Barta's bound for the Heisenberg model on a 20-site fragment of the honeycomb lattice

For 20 spins 1/2, H = Σ Sᵢ·Sⱼ over 21 bonds: 1–5, 2–3, 2–7, 4–5, 4–8, 5–9, 6–7, 6–10, 8–11, 9–10, 9–12, 10–13, 11–12, 11–15, 12–16, 13–17, 14–15, 14–19, 16–17, 16–20, 18–19. Bound the lowest energy E with total Sᶻ = 0, and the step from E to the lowest energy with Sᶻ = 1.

Bounds are rounded outwards (lower ones down, upper ones up) unless marked “about”. Errors and the step's range come from the printed bounds.

Rotating the sublattice {1,2,4,6,9,11,13,14,16,18} by π about z (Marshall) makes every exchange element −1/2, so E ≥ min Hψ/ψ for any ψ > 0 on the 184,756 configurations with 10 spins down. By Lieb–Mattis the ground state has spin (10 − 10)/2 = 0, so E is its energy. If a counts antiparallel bonds, ψ = 1 has Hψ/ψ = 5.25 − a. As a is at most 21 and averages 21×2×10×10/(20×19) = 210/19, −15.75 ≤ E ≤ −5.802.

Take ψ = tᵃ with t = 1.34. Exchanging an antiparallel bond's spins adds −½t^(the change in a) to the diagonal energy. The worst configuration at each a:
a | configurations | down spins of the worst | Hψ/ψ
21 | 2 | {1,2,4,6,9,11,13,14,16,18} | −5.25 − ½(2t⁻¹ + 8t⁻² + 6t⁻³ + 5t⁻⁴) ≥ −10.247
20 | 8 | {1,3,4,7,9,11,13,14,16,18} | −4.75 − ½(1 + 3t⁻¹ + 8t⁻² + 4t⁻³ + 4t⁻⁴) ≥ −10.049
19 | 50 | {1,2,6,8,9,11,13,14,16,18} | −4.25 − ½(t² + 1 + 3t⁻¹ + 8t⁻² + 3t⁻³ + 3t⁻⁴) ≥ −10.084
18 | 254 | {3,4,5,7,10,11,14,16,17,18} | −3.75 − ½(6 + 2t⁻¹ + 6t⁻² + 4t⁻³) ≥ −9.999
17 | 940 | {1,2,4,6,11,12,13,14,16,18} | −3.25 − ½(t⁴ + 2 + 8t⁻¹ + 6t⁻²) ≥ −10.518
16 | 2816 | {1,3,4,6,11,12,13,14,16,18} | −2.75 − ½(t⁴ + t + 3 + 7t⁻¹ + 4t⁻²) ≥ −10.258
15 | 7340 | {1,2,6,8,11,12,13,14,16,18} | −2.25 − ½(t⁴ + 2t² + t + 1 + 5t⁻¹ + 5t⁻²) ≥ −10.086
14 | 14,318 | {3,4,5,7,9,12,13,14,16,18} | −1.75 − ½(t⁴ + 3t² + 3 + 4t⁻¹ + 3t⁻²) ≥ −9.884
13 | 22,664 | {2,4,5,6,9,12,14,16,17,18} | −1.25 − ½(t⁴ + 5t² + 1 + 3t⁻¹ + 3t⁻²) ≥ −9.806
12 | 29,432 | {3,4,5,7,9,12,14,16,17,18} | −0.75 − ½(2t⁴ + 4t² + 2 + 2t⁻¹ + 2t⁻²) ≥ −9.869
11 | 32,020 | {2,4,5,7,9,12,14,16,17,18} | −0.25 − ½(2t⁴ + 5t² + t + 1 + t⁻¹ + t⁻²) ≥ −9.785
10 | 29,110 | {2,4,5,7,9,12,14,16,17,19} | 0.25 − ½(2t⁴ + 6t² + 2t) ≥ −9.701
9 | 22,024 | {1,6,7,8,11,12,16,17,18,19} | 0.75 − ½(t⁴ + 2t³ + 6t²) ≥ −8.655
8 | 13,536 | {2,3,8…13,18,19} | 1.25 − ½(2t⁴ + 2t³ + 4t²) ≥ −7.972
7 | 6716 | {1,2,3,5,9,10,13,14,15,17} | 1.75 − ½(t⁴ + 4t³ + 2t²) ≥ −6.470
6 | 2638 | {1,2,3,5,7,9,11,12,14,15} | 2.25 − ½(2t⁴ + 2t³ + 2t²) ≥ −5.176
5 | 722 | {2,3,6,7,9,10,11,12,14,15} | 2.75 − ½(2t⁴ + 2t³ + t²) ≥ −3.779
4 | 140 | {1…5,7,8,9,11,12} | 3.25 − ½(2t⁴ + t³ + t²) ≥ −2.076
3 | 26 | {2,3,6,7,9,10,12,13,16,17} | 3.75 − ½(2t⁴ + t²) ≥ −0.372
So E ≥ −10.518.

For comparison, H is the sum of the stars of 1, 2 and 3 bonds around {1,2,4,6,9,11,13,14,16,18}, with the minima −(1 + 2)/4, −(2 + 2)/4 and −(3 + 2)/4, so E ≥ −2×0.75 − 5×1 − 3×1.25 = −10.25.

The eigenvector certifies −8.96692 ≤ E ≤ −8.96691. Barta's and Rayleigh's bounds, each optimized, with parameters counted after symmetry and errors relative to that upper end:
  tᵃ (1 parameter, 0.3 s): −10.518 (17%) and −8.351 (6.9%)
  a factor per bond (11 parameters, 0.6 s): −9.752 (8.8%) and −8.662 (3.4%)
  + pairs at distance 2 (25 parameters, 1 s): −9.636 (7.5%) and −8.772 (2.2%)
  + all pairs (90 parameters, 22 s): −9.247 (3.1%) and −8.930 (0.41%)
Rayleigh's best t is about 1.646, and at its unrounded value Barta's bound is about −16.9.

With 9 spins down, such functions give [−9.107, −8.745]. So by them alone the singlet–triplet gap lies between −9.107 + 8.93 = −0.177 and −8.745 + 9.247 = 0.502, which doesn't even show its sign. That sector's eigenvector certifies [−8.77715, −8.77714], and the two eigenvectors narrow the difference to [0.18976, 0.18978].